Density-matrix bounds for isocyanophosphaethyne (CNCP) as the C1–P bond stretches, (8e, 8o)

The model geometry is linear, with these bond lengths in Å: C1–P 1.55; C1–N 1.30; C2–N 1.19. From there C1–P is set to r = 1.3, 1.55, 1.9, 2.2, 2.6, 3.1 and 3.9 Å, the pieces moving rigidly. At each point H is the Coulomb Hamiltonian of 8 electrons in the 8 natural orbitals of a ¹A₁ CASSCF/cc-pVDZ solution, with 13 inner orbitals (9 a₁, 2 b₁, 2 b₂) kept full. This finite model is defined by its integrals in double precision, and its lower bounds say nothing about the continuum.

Orbitals at 1.55 Å (C2v labels; main atomic weights):
1 (a₁): σ(C1–N); N 2p 42%, C1 2p 26%, N 2s 15%
2 (a₁): σ(C1–P); P 3p 45%, C1 2s 33%
3 (b₁), 4 (b₂): π(C1–P); P 3p 49%, C1 2p 48%
5 (b₁), 6 (b₂): π*(C1–P); P 3p 48%, C1 2p 46%
7 (a₁): σ*(C1–P); C1 2s 41%, P 3p 40%
8 (a₁): σ*(C1–N); C1 2p 43%, N 2s 22%, N 2p 16%

E(r) is H's lowest singlet eigenvalue, in millihartree (mEh) from −470.830 hartree. The correlation energy will mean its depth below the restricted Hartree–Fock solution of H that is reached from Φ, the closed-shell determinant of these orbitals with most weight in that state. How do the lower bounds hold up along this path, and do MP2 or coupled cluster fall below them?

Energy bounds are rounded outwards (lower ones down, upper ones up), and MP2, CCSD and CCSD(T) energies towards E. The bounds' gaps, and the percentages that follow, come from the printed numbers.

⟨H⟩ is linear in the one- and two-electron density matrices (the moments), so its minimum under conditions that every state obeys is a lower bound, here certified in interval arithmetic. The minimizing moments are called the optimum. With annihilators a, occupations n = a†a and their total N, ⟨B†B⟩ ≥ 0 for any linear combination B of monomials aa (D), a†a† (Q) or a†a (G). For aaa (T1) or a†aa (T2), the three-electron terms cancel in ⟨B†B + BB†⟩ ≥ 0. The moments are spin-invariant, and obey the sum rules ⟨X(N − 8)⟩ = ⟨XS_z⟩ = 0 for X = 1 or a†a.

Full CI gives the trial state Ψ (¹A₁), which is numerically exact, so the gaps below are the lower bounds' own slack.
r | natural occupations | weight of Φ | correlation energy | E ≤
1.3 Å | 1.99 1.98 1.96 1.96 0.04 0.04 0.02 0.01 | 0.95 | 96.3 | 1.234
1.55 Å | 1.99 1.97 1.93 1.93 0.07 0.07 0.03 0.01 | 0.92 | 118 | −118.893
1.9 Å | 1.99 1.95 1.85 1.85 0.15 0.15 0.05 0.01 | 0.83 | 159 | −60.98
2.2 Å | 1.99 1.91 1.72 1.72 0.28 0.28 0.09 0.01 | 0.71 | 186 | 14.03
2.6 Å | 1.99 1.78 1.49 1.49 0.51 0.51 0.23 0.01 | 0.48 | 194 | 84.61
3.1 Å | 1.99 1.44 1.17 1.17 0.83 0.83 0.57 0.01 | 0.20 | 213 | 123.743
3.9 Å | 1.99 1.12 1.03 1.03 0.97 0.97 0.88 0.01 | 0.08 | 244 | 133.973

Lower bounds, with each gap as a share of the correlation energy:
r | DQ | DQG | DQG+T1 | DQG+T1+T2
1.3 Å | −505 (526%) | −9.20 (11%) | −2.03 (3.4%) | 0.829 (0.42%)
1.55 Å | −718 (508%) | −132.31 (11%) | −123.75 (4.1%) | −119.729 (0.71%)
1.9 Å | −879 (514%) | −79.96 (12%) | −69.60 (5.4%) | −63.15 (1.4%)
2.2 Å | −998 (544%) | −9.4 (13%) | 2.08 (6.4%) | 10.38 (2.0%)
2.6 Å | −1170 (647%) | 55.4 (15%) | 70.94 (7.0%) | 80.01 (2.4%)
3.1 Å | −1371 (702%) | 101.5 (10%) | 117.69 (2.8%) | 122.327 (0.66%)
3.9 Å | −1575 (700%) | 126.25 (3.2%) | 133.127 (0.35%) | 133.895 (0.032%)
mean seconds | 0.1 | 0.2 | 0.4 | 2.5

Next is the DQG optimum, uncertified. An eigenvalue is the least value of a condition's mean square over B with coefficients of norm 1 (– if above −10⁻⁵). At 3.1 Å another singlet is so close that the optimum may resemble a mixture of states.
r | DQG gap | largest difference from Ψ's occupations | T1 eigenvalue | T2 eigenvalue | gap closed by T1
1.3 Å | 10.434 | 0.0052 | −0.0060 | −0.0076 | 69%
1.55 Å | 13.417 | 0.0093 | −0.0078 | −0.010 | 64%
1.9 Å | 18.98 | 0.014 | −0.012 | −0.017 | 55%
2.2 Å | 23.43 | 0.012 | −0.017 | −0.023 | 49%
2.6 Å | 29.21 | 0.022 | −0.055 | −0.061 | 53%
3.1 Å | 22.243 | 0.15 | −0.092 | −0.12 | 73%
3.9 Å | 7.723 | 0.15 | −0.11 | −0.22 | 89%

At 1.55 Å, Ψ has the leading weights |22220000⟩ 0.915, |22111100⟩ 0.020, |22022000⟩ 0.017 (digits are occupations of that point's natural orbitals, in order). The DQG optimum violates T1, for example on orbitals 1 [σ(C1–N)], 2 [σ(C1–P)], 7 [σ*(C1–P)] and 8 [σ*(C1–N)]. Take B₁ = a₈↑a₇↑a₂↑ and B₂ = a₈↑a₇↑a₁↑ (braces are anticommutators).
rounded mean of | Ψ | DQG
{B₁†, B₁} = n₂↑n₇↑n₈↑ + (1−n₂↑)(1−n₇↑)(1−n₈↑) = 1 − n₂↑ − n₇↑ − n₈↑ + n₂↑n₇↑ + n₂↑n₈↑ + n₇↑n₈↑ | 0.0024 | 0.0017
{B₂†, B₂} = n₁↑n₇↑n₈↑ + (1−n₁↑)(1−n₇↑)(1−n₈↑) | 0.0006 | 0.0006
{B₁†, B₂} = [n₇↑n₈↑ − (1−n₇↑)(1−n₈↑)]a†₂↑a₁↑ = −(1 − n₇↑ − n₈↑)a†₂↑a₁↑ | 0.0010 | 0.0027
In the last column the cross term's size exceeds the Cauchy–Schwarz limit √(0.0017×0.0006) = 0.0010. For B = B₁ − B₂, ⟨B†B + BB†⟩ = 0.0017 + 0.0006 − 2×0.0027 = −0.0031, against 0.0010 in Ψ. Alone, this 2×2 block gives E ≥ −131.94, closing 2.8% of the gap.

That optimum also violates T2, for example on orbitals 4 [π(C1–P)] and 5, 6 [π*(C1–P)]. Take B₁ = a†₅↓a₆↑a₄↓ and B₂ = a†₅↑a₆↑a₄↑.
rounded mean of | Ψ | DQG
{B₁†, B₁} = n₄↓(1−n₅↓)n₆↑ + (1−n₄↓)n₅↓(1−n₆↑) = n₅↓ − n₄↓n₅↓ + n₄↓n₆↑ − n₅↓n₆↑ | 0.0093 | 0.0049
{B₂†, B₂} = n₄↑(1−n₅↑)n₆↑ + (1−n₄↑)n₅↑(1−n₆↑) | 0.0044 | 0.0037
{B₁†, B₂} = −[n₆↑ + (1−n₆↑)]a†₄↓a†₅↑a₅↓a₄↑ = −a†₄↓a†₅↑a₅↓a₄↑ | −0.0033 | −0.0057
In the last column the cross term's size exceeds the Cauchy–Schwarz limit √(0.0049×0.0037) = 0.0043. For B = B₁ + B₂, ⟨B†B + BB†⟩ = 0.0049 + 0.0037 − 2×0.0057 = −0.0028, against 0.0071 in Ψ. Alone, this 2×2 block gives E ≥ −132.29, closing 0.1% of the gap.

At 2.6 Å, where the DQG gap is largest in mEh, Ψ has the leading weights |22220000⟩ 0.485, |22111100⟩ 0.102, |22022000⟩ 0.101. The DQG optimum violates T1, for example on orbitals 2 [σ(C1–P)], 3 [π(C1–P)], 5, 6 [π*(C1–P)] and 7 [σ*(C1–P)]. Take B₁ = a₇↑a₆↑a₃↓ and B₂ = a₆↑a₅↑a₂↓.
rounded mean of | Ψ | DQG
{B₁†, B₁} = n₃↓n₆↑n₇↑ + (1−n₃↓)(1−n₆↑)(1−n₇↑) = 1 − n₃↓ − n₆↑ − n₇↑ + n₃↓n₆↑ + n₃↓n₇↑ + n₆↑n₇↑ | 0.165 | 0.195
{B₂†, B₂} = n₂↓n₅↑n₆↑ + (1−n₂↓)(1−n₅↑)(1−n₆↑) | 0.072 | 0.007
{B₁†, B₂} = −[n₆↑ + (1−n₆↑)]a†₃↓a†₇↑a₅↑a₂↓ = −a†₃↓a†₇↑a₅↑a₂↓ | 0.080 | 0.065
In the last column the cross term's size exceeds the Cauchy–Schwarz limit √(0.195×0.007) = 0.037. For B = B₁ − 3B₂, ⟨B†B + BB†⟩ = 0.195 + 9×0.007 − 6×0.065 = −0.132, against 0.333 in Ψ. Alone, this 2×2 block gains next to nothing.

That optimum also violates T2, for example on orbitals 2 [σ(C1–P)], 3, 4 [π(C1–P)] and 5, 6 [π*(C1–P)]. Take B₁ = a†₂↓a₆↑a₅↑ and B₂ = a†₂↓a₄↑a₃↑.
rounded mean of | Ψ | DQG
{B₁†, B₁} = (1−n₂↓)n₅↑n₆↑ + n₂↓(1−n₅↑)(1−n₆↑) = n₂↓ − n₂↓n₅↑ − n₂↓n₆↑ + n₅↑n₆↑ | 0.537 | 0.543
{B₂†, B₂} = (1−n₂↓)n₃↑n₄↑ + n₂↓(1−n₃↑)(1−n₄↑) | 0.045 | −0.002
{B₁†, B₂} = [(1−n₂↓) + n₂↓]a†₅↑a†₆↑a₄↑a₃↑ = a†₅↑a†₆↑a₄↑a₃↑ | 0.047 | 0.073
The last column's −0.002 for B₂ is already impossible, and the cross term makes it worse. For B = B₁ − 5B₂, ⟨B†B + BB†⟩ = 0.543 − 25×0.002 − 10×0.073 = −0.237, against 1.192 in Ψ. Alone, this 2×2 block gains next to nothing.

At 3.9 Å, Ψ has the leading weights |22111100⟩ 0.099, |21121010⟩ 0.084, |21210110⟩ 0.084. The DQG optimum violates T2, for example on orbitals 2 [σ(C1–P)], 3, 4 [π(C1–P)], 5, 6 [π*(C1–P)] and 7 [σ*(C1–P)]. Take B₁ = a†₆↓a₅↑a₂↑, B₂ = a†₄↓a₃↑a₂↑ and B₃ = a†₄↓a₇↑a₅↑.
rounded mean of | Ψ | DQG
{B₁†, B₁} = n₂↑n₅↑(1−n₆↓) + (1−n₂↑)(1−n₅↑)n₆↓ = n₆↓ + n₂↑n₅↑ − n₂↑n₆↓ − n₅↑n₆↓ | 0.169 | 0.289
{B₂†, B₂} = n₂↑n₃↑(1−n₄↓) + (1−n₂↑)(1−n₃↑)n₄↓ | 0.166 | 0.193
{B₃†, B₃} = (1−n₄↓)n₅↑n₇↑ + n₄↓(1−n₅↑)(1−n₇↑) | 0.174 | 0.136
{B₁†, B₂} = [n₂↑ + (1−n₂↑)]a†₄↓a†₅↑a₆↓a₃↑ = a†₄↓a†₅↑a₆↓a₃↑ | −0.111 | −0.199
{B₁†, B₃} = −[n₅↑ + (1−n₅↑)]a†₂↑a†₄↓a₇↑a₆↓ = −a†₂↑a†₄↓a₇↑a₆↓ | −0.113 | −0.181
{B₂†, B₃} = [(1−n₄↓) + n₄↓]a†₂↑a†₃↑a₇↑a₅↑ = a†₂↑a†₃↑a₇↑a₅↑ | 0.108 | −0.036
For B = B₁ + B₂ + B₃, the last column gives ⟨B†B + BB†⟩ = 0.289 + 0.193 + 0.136 − 2×0.199 − 2×0.181 − 2×0.036 = −0.214, against 0.277 in Ψ. Alone, this 3×3 block, the better of two tried, gives E ≥ 126.29, closing 0.5% of the gap.

MP2, CCSD (iterated from the CISD amplitudes) and CCSD(T) are floating-point values for the same H, on the restricted Hartree–Fock solution that Φ relaxes to. A value below a lower bound is marked with the first rung that shows it. Unmarked values lie above E.
r | HOMO–LUMO gap (hartree) | MP2 | CCSD | CCSD(T)
1.3 Å | 0.78 | 9.8 | 2.05 | 1.84
1.55 Å | 0.60 | −111.0 | −117.08 | −117.53
1.9 Å | 0.41 | −57.3 | −55.8 | −57.6
2.2 Å | 0.32 | 79.1 | 23.8 | 5.3 < DQG+T1+T2
2.6 Å | 0.24 | 184.8 | 107.0 | 68.1 < DQG+T1
3.1 Å | 0.18 | 236.6 | 159.9 | 158.0
3.9 Å | 0.13 | 243.8 | 163.3 | 162.9
CCSD(T) is below this H's exact energy at 2.2 Å and 2.6 Å, at 2.6 Å by at least 80.01 − 68.1 = 11.91 mEh (6.1% of the correlation energy).

One point's lower bound and another's upper bound enclose E(3.9 Å) − E(1.55 Å), which the trial energies put at 252.866.
conditions | at least | at most | width over that
DQG | 126.25 − (−118.893) = 245.143 | 133.973 − (−132.31) = 266.283 | 8.4%
DQG+T1 | 133.127 − (−118.893) = 252.02 | 133.973 − (−123.75) = 257.723 | 2.3%
DQG+T1+T2 | 133.895 − (−118.893) = 252.788 | 133.973 − (−119.729) = 253.702 | 0.36%
DQG proves that 1.55 Å is the lowest of these points in this orbital space, whereas DQ cannot rule out 1.3 Å, 1.9 Å, 2.2 Å, 2.6 Å, 3.1 Å or 3.9 Å.